Quantum bond vibrations in cyclopropenyl, C₃H₃

In a Su–Schrieffer–Heeger model without Coulomb terms, 3 π electrons in all, each of spin ½, move on 3 carbon atoms, bonded along 1–2–3–1. The one-electron matrix h has −t on each of the 3 bonds, and each t is the coordinate of its own untruncated oscillator, with the potential (t − 1)²/κ and the quantum ω. In units of an unstrained bond's hopping, κ = 0.5 and ω = 0.05. Enclose the ground energy E, counted from the free oscillators' zero-point energy.

Bounds are rounded outwards (lower ones down, upper ones up), and both terms of a bond's energy are rounded so as to lower it. The tables' gaps come from the printed numbers.

At t = 1, det(x + h) = (x + 1)²(x − 2). The occupied Hückel levels are −2.000, 1.000, the last singly, which give −3.000. A Lewis structure that doubles 1–3, at t = 1.5, gives E ≤ −1·2.5 = −2.5.

At any geometry the electrons' energy is at least −tr|X|, with X = h − μ, and tr|X| ≤ tr(A + XA⁻¹X)/2 for every matrix A > 0. That is quadratic in the t's, so H lies above a set of softened harmonic oscillators. For μ = 0 and a diagonal A, each atom adds −A/2. A bond gains −ct², with c the mean of 1/A on its two atoms, and its ground energy is −c/(1 − κc) + (ω/2)(√(1 − κc) − 1).
A = 1.9, as in McClelland's bound, gives E ≥ −3·0.95 − 3(0.7143 + 0.0036) = −5.0037.

From above, relaxing the bonds to t = 1 + κp, with p the bond order, moves the levels to −2.50, 1.07, at an elastic cost of 0.472. From the unrounded levels, that determinant gives E ≤ −3.466, and mixing in states with one phonon and one electron–hole pair gives E ≤ −3.476 (30 ms). The tables give upper minus lower bound relative to the upper bound's gain over Hückel, here 0.476. The choice A = |X|, with μ at the Fermi level, makes the inequality exact at one geometry, but here μ lies on the half-filled level, so |X| is singular. The first row is worked above, and the last bound is a separate certificate with a full matrix A.
A | E ≥ | gap
a number | −5.0037 | 321%
optimized (30 ms) | −3.751 | 58%

The optimized A leaves frequencies of 0.08, 0.08, 0.72 times ω. Against the determinant it loses 0.285, 81% of that in the potential's minimum and 19% in zero-point energy, while the phonon admixture gains 0.010. Uncertified:
bonds | relaxed t | mean t in the lower bound
1–2, 2–3 | 1.34 | 1.25
1–3 | 1.07 | 1.25

one change | range of relaxed t | E ≥, optimized A | E ≤ | gap
ω = 0.03 | as above | −3.729 | −3.472 | 54%
ω = 0.3 | as above | −3.974 | −3.508 | 92%
ω = 0.5 | as above | −4.110 | −3.523 | 112%
ω = 1 | as above | −4.376 | −3.545 | 152%
κ = 0.1 | 1.02 to 1.07 | −3.185 | −3.098 | 89%
κ = 0.2 | 1.03 to 1.13 | −3.328 | −3.193 | 70%
κ = 0.3 | 1.04 to 1.20 | −3.469 | −3.287 | 63%
κ = 1.2 | 1.13 to 1.83 | −4.745 | −4.147 | 52%
κ = 1.5 | 1.15 to 2.04 | −5.175 | −4.438 | 51%